One proton and nine neutrons in the 0h11/2 shell with a delta force: bounds on the lowest I = 2, T = 4 level

One proton and nine neutrons occupy one j = 11/2 orbit, a finite basis of 24 states. In MeV,
H = −2 n₀ − 0.51 n₁ − 0.49 n₂ − 0.21 n₃ − 0.26 n₄ − 0.16 n₅ − 0.16 n₆ − 0.15 n₇ − 0.11 n₈ − 0.18 n₉ − 0.06 n₁₀ − 0.33 n₁₁,
where n_J counts the pairs of angular momentum J = 0, …, 11 (isospin 1 for even J, 0 for odd). The pair energies are those of an attractive contact force whose spin-triplet strength is 0.5 times its singlet strength, scaled and rounded. Bound E, the lowest of the seven levels with total spin I = 2 and isospin T = 4.

Bounds are rounded outwards (lower ones down, upper ones up), and the certificate's collected terms down. Gaps and percentages come from the printed numbers.

⟨H⟩ depends only on the mean n_J ≥ 0, so minimizing it under any conditions that every state obeys bounds E from below. There are 10·9/2 = 45 pairs, so E ≥ 45·(−2) = −90. Written as a sum over pairs, T² fixes Y = n₀ + n₂ + n₄ + n₆ + n₈ + n₁₀ at T(T + 1)/2 + 3·10·8/8 = 40. Likewise I² fixes X = 2 n₁ + 6 n₂ + 12 n₃ + 20 n₄ + 30 n₅ + 42 n₆ + 56 n₇ + 72 n₈ + 90 n₉ + 110 n₁₀ + 132 n₁₁ at I(I + 1) + 10·8·j(j + 1) = 6 + 2860 = 2866. These sum rules give −42.75, at n₀ ≈ 19.95, n₁₀ ≈ 20.05 and n₁₁ = 5.

The square of the rank-k multipole operator (k = 2, …, 11) can't be negative. Recoupled into pairs, it is G_k = 10 + 2 Σ R_k(J) n_J ≥ 0, with R_k(J) = −12(−1)^J{11/2 11/2 J; 11/2 11/2 k} (a 6j symbol). The isovector one (k ≥ 1) is G′_k = 30 + 2 (Σ_(J even) − 3 Σ_(J odd)) R_k(J) n_J ≥ 0. The SO(5) quasi-spin Casimir gives n₀ = [(10 − v)(20 − v)/4 + t(t + 1) − 20]/12 at seniority v and reduced isospin t. State counting allows (v, t) = (2, 1), (4, 2) and (4, 1), with n₀ = 3/2, 5/6 and 1/2, so 1/2 ≤ n₀ ≤ 3/2.

Of these 23 inequalities the minimum violates twelve. Each step imposes the violated one that raises the bound most. Only the closest runners-up are named, and bounds come from the unrounded minima.
1. Imposing n₀ ≤ 3/2 gives E ≥ −15.35, at n₀ = 3/2, n₂ ≈ 19.51, n₁₀ ≈ 18.99 and n₁₁ = 5. In its place, G₃ (which was −43) would give −23.43, G₁₁ (which was −30) would give −23.52 and G₅ (which was −42) would give −24.72.
2. G₃ = 10 − (6006 n₀ + 4998 n₁ + 3198 n₂ + 1006 n₃ − 1058 n₄ − 2450 n₅ − 2730 n₆ − 1722 n₇ + 294 n₈ + 2358 n₉ + 2574 n₁₀ − 2178 n₁₁)/3003 is −26.4 there. Imposing G₃ ≥ 0 gives E ≥ −12.84, at n₀ = 3/2, n₂ ≈ 10.43, n₆ ≈ 13.89, n₁₀ ≈ 14.18 and n₁₁ = 5. In its place, G₁₁ (which was −17) would give −13.43, G′₃ (which was −21) would give −14.35 and G₈ (which was −7.5) would give −14.58.
3. G₁₁ = 10 − (1352078 n₀ − 1144066 n₁ + 817190 n₂ − 490314 n₃ + 245157 n₄ − 100947 n₅ + 33649 n₆ − 8855 n₇ + 1771 n₈ − 253 n₉ + 23 n₁₀ − n₁₁)/676039 is −6.3 there. Imposing G₁₁ ≥ 0 gives E ≥ −11.96, at n₀ = 3/2, n₁ ≈ 1.56, n₂ ≈ 7.33, n₆ ≈ 15.64, n₁₀ ≈ 15.53 and n₁₁ ≈ 3.44. In its place, G′₁ (which was −14) would give −12.31.
4. G₅ = 10 − (14586 n₀ + 8466 n₁ − 102 n₂ − 5950 n₃ − 5695 n₄ − 307 n₅ + 4953 n₆ + 4269 n₇ − 2445 n₈ − 5625 n₉ + 4851 n₁₀ − 1089 n₁₁)/7293 is −15.1 there. Imposing G₅ ≥ 0 gives E ≥ −11.79, at n₀ = 3/2, n₁ ≈ 1.14, n₂ ≈ 7.00, n₆ ≈ 8.71, n₈ ≈ 14.72, n₁₀ ≈ 8.06 and n₁₁ ≈ 3.86. In its place, G₈ (which was −3.6) would give −11.92.
5. G₈ = 10 + (92378 n₀ − 646 n₁ − 47158 n₂ + 4522 n₃ + 36499 n₄ − 15485 n₅ − 25365 n₆ + 36411 n₇ − 22287 n₈ + 7681 n₉ − 1463 n₁₀ + 121 n₁₁)/46189 is −6.3 there. Imposing G₈ ≥ 0 gives E ≥ −11.77, at n₀ = 3/2, n₁ ≈ 1.145, n₂ ≈ 5.969, n₄ ≈ 3.566, n₆ ≈ 8.066, n₈ ≈ 10.260, n₁₀ ≈ 10.638 and n₁₁ ≈ 3.855.
Now all 23 hold. For a certificate, subtract the conditions with rounded multipliers, collect terms, and give all 45 pairs the lowest coefficient:
H ≥ H − 1.327 (3/2 − n₀) − 0.04112 G₃ − 0.1459 G₁₁ − 0.01196 G₅ − 0.003 G₈ − 0.3979 (Y − 40) − 0.002407 (X − 2866)
≥ 18.8041 − 0.6790 n₀ − 0.6794 n₁ − 0.6793 n₂ − 0.3410 n₃ − 0.6794 n₄ − 0.2871 n₅ − 0.6794 n₆ − 0.3057 n₇ − 0.6794 n₈ − 0.3742 n₉ − 0.6794 n₁₀ − 0.6794 n₁₁
≥ 18.8041 − 45·0.6794 ≥ −11.77.
Leaving out one group at a time, the linear program falls to −13.94 without the odd-rank G_k, to −12.90 without seniority and to −11.79 without the even-rank G_k, and can spare the G′_k.

Trial states in this sector bound E from above. One of greatest G₂, with n_J ≈ 0.84, 0.21, 3.26, 0.69, 6.47, 0.48, 7.78, 1.28, 9.21, 1.10, 12.45, 1.24, gives E ≤ −9.08. The best I = 2, T = 4 vector in 151 determinants (40 ms), with n_J ≈ 1.49, 0.02, 3.45, 0.25, 5.49, 0.78, 7.53, 1.46, 9.59, 1.81, 12.44, 0.68, gives E ≤ −10.07. The best vector's excess of 1.70 MeV over −11.77 comes from the certificate's terms (multiplier times value in the unrounded state), led by 0.3052·1.81 for n₉ (32%), 0.3737·1.46 for n₇ (32%), 0.3923·0.778 for n₅ (18%), 0.1459·0.801 for G₁₁ (7%) and 0.3384·0.252 for n₃ (5%).

For O of the form a†a†a† (T1) or a†a†a (T2), the three-body terms of O†O + OO† ≥ 0 cancel, which leaves 61 matrix conditions on the n_J, of size ≤ 12. Step 5 violates 19, above all T2 at rank 13/2 and isospin 1/2. That one implies −19 n₀ + 67 n₁ − 30 n₂ + 109 n₃ − 7 n₄ + 59 n₅ − 7 n₆ + 44 n₇ + 4 n₈ + 8 n₉ + 19 n₁₀ − 50 n₁₁ ≥ 0, where step 5 has −162, and this cut alone gives −11.40. With all 61, a minimum (uncertified) has n_J ≈ 1.50, 0.76, 4.26, 0.48, 5.82, 0.58, 7.36, 0.10, 8.46, 0.38, 12.59, 2.70.
conditions | E ≥ | gap | time
sum rules | −42.75 | 1993% | <1 ms
linear program | −11.77 | 104% | 4 ms
+ T1 | −11.77 | 104% | 30 ms
+ T2 | −11.03 | 59% | 90 ms
Gaps to the upper bound are shares of the 1.64 MeV of binding below −8.43, the mean energy of all T = 4 states. So −11.03 ≤ E ≤ −10.07 MeV, with the lower bound from the T2 row, whose own certificate isn't printed.

Adding ⟨H⟩ ≤ −10.07 and extremizing each n_J encloses its mean in the true lowest state.
J | linear program | + T1, T2
0 | 0.50 to 1.50 | 0.82 to 1.50
1 | 0.00 to 2.73 | 0.00 to 1.54
2 | 0.53 to 7.12 | 1.97 to 5.43
3 | 0.00 to 3.05 | 0.00 to 2.15
4 | 1.05 to 11.11 | 3.26 to 8.87
5 | 0.00 to 4.16 | 0.00 to 2.44
6 | 2.66 to 12.81 | 5.88 to 10.25
7 | 0.00 to 4.49 | 0.00 to 3.06
8 | 3.93 to 17.29 | 7.35 to 15.17
9 | 0.00 to 5.00 | 0.00 to 3.29
10 | 5.90 to 15.24 | 8.55 to 13.80
11 | 0.00 to 4.06 | 0.30 to 2.90
An average state of this isospin has n₀ = 20/33, so the lowest one has at least 1.3 times as many J = 0 pairs.